Particular solutions in a notched heptagon

The vertices are A(0, 0), B(6, 3), C(7, 5), D(6, 6), E(3, 3), F(4, 7) and G(0, 6), anticlockwise. Enclose the lowest eigenvalues of the continuum −∇² with hard walls.

Bounds are rounded outwards (lower ones down, upper ones up), and the relative error ε is rounded up.

In polar coordinates about a corner, with θ = 0 on the next side and continuous across the polygon, write [ν] = J_ν(1.11r) sin νθ. If ν is a multiple of 180°/angle, this vanishes on both adjacent sides. The sum u of the terms below solves −∇²u = 1.11²u exactly, and is fitted to be small on the walls. Every fit starts from an accurate finite-element estimate of the level.

corner | angle | terms | r, θ at (1.5, 4) | value there
A | 63.43° | 0.34[2.838] | 4.272, 42.9° | 0.1105
B | 143.13° | −0.16[1.258] + 0.71[2.515] − 0.78[3.773] | 4.610, 104.0° | −0.2843
C | 108.43° | 0.79[1.660] − 0.96[3.320] | 5.590, 55.3° | −0.2450
D | 90° | 0.11[2] | 4.924, −21.0° | 0.0079
E | 329.04° | 0.9[0.547] + 1.01[1.094] + 0.22[1.641] − 0.38[2.188] + 0.56[2.735] + 0.59[3.282] − 0.28[3.829] | 1.803, 70.3° | 0.8446
F | 61.93° | 0.31[2.907] | 3.905, 36.2° | 0.1293
G | 104.04° | 0.83[1.730] + 0.43[3.460] | 2.500, 36.9° | 0.4378

side | u at its midpoint, corner by corner | proved bound on its size along the side
AB | 0.081 − 0.010 + 0.082 − 0.001 − 0.116 = 0.036 | 0.053
BC | −0.020 + 0.040 + 0.043 − 0.053 − 0.027 = −0.017 | 0.021
CD | −0.0051 + 0.0526 − 0.0614 + 0.0610 − 0.0623 = −0.0152 | 0.017
DE | −0.0606 − 0.0244 + 0.4243 − 0.0887 − 0.2607 = −0.0101 | 0.018
EF | −0.055 + 0.052 + 0.036 − 0.039 + 0.017 = 0.011 | 0.036
FG | −0.07283 + 0.31474 − 0.42695 − 0.02411 + 0.20910 = −0.00005 | 0.037
GA | 0.032 − 0.070 + 0.016 + 0.027 − 0.001 = 0.004 | 0.030

On the disc of radius 1.5 about (1.5, 4), the angular mean of u is 1.001 J₀(1.11r), whose square integrates to 1.001²π×1.5²(J₀² + J₁²), with J₀ = 0.418 and J₁ = 0.575 at the rim. So ‖u‖ ≥ 1.89. Then ε = (wall maximum)√area/‖u‖ ≤ 0.053√27/1.89 ≤ 0.15, and Moler–Payne puts a level between 1.11²/(1 ± ε), in [1.07, 1.45]. It is λ₁, since finite elements prove λ₂ ≥ 2.11. Longer sums, with the wavenumber refitted, give:

terms | relative error ε | lower | upper | time
24 | 0.042 | 1.20 | 1.31 | 0.4 s
32 | 0.012 | 1.238 | 1.269 | 0.7 s
40 | 0.0050 | 1.247 | 1.260 | 0.9 s
48 | 0.0021 | 1.2510 | 1.2564 | 0.9 s

With one corner left out and all 40 terms placed at the others, ε is useless without E (ν = 0.547), 0.013 without G (ν = 1.730), 0.0067 without B (ν = 1.258), 0.0053 without C (ν = 1.660), 0.0053 without D (ν = 2), 0.0047 without F (ν = 2.907) and 0.0045 without A (ν = 2.838).

Higher levels are enclosed in the same way, and numbered by finite-element bounds on their neighbours.

level | the one before ≤ | the next ≥ | ε, 48 terms | enclosure
2 | 1.26 | 3.23 | 0.0021 | 2.1408 to 2.1499
3 | 2.15 | 3.55 | 0.0020 | 3.271 to 3.285
4 | 3.28 | 3.88 | 0.00095 | 3.6095 to 3.6165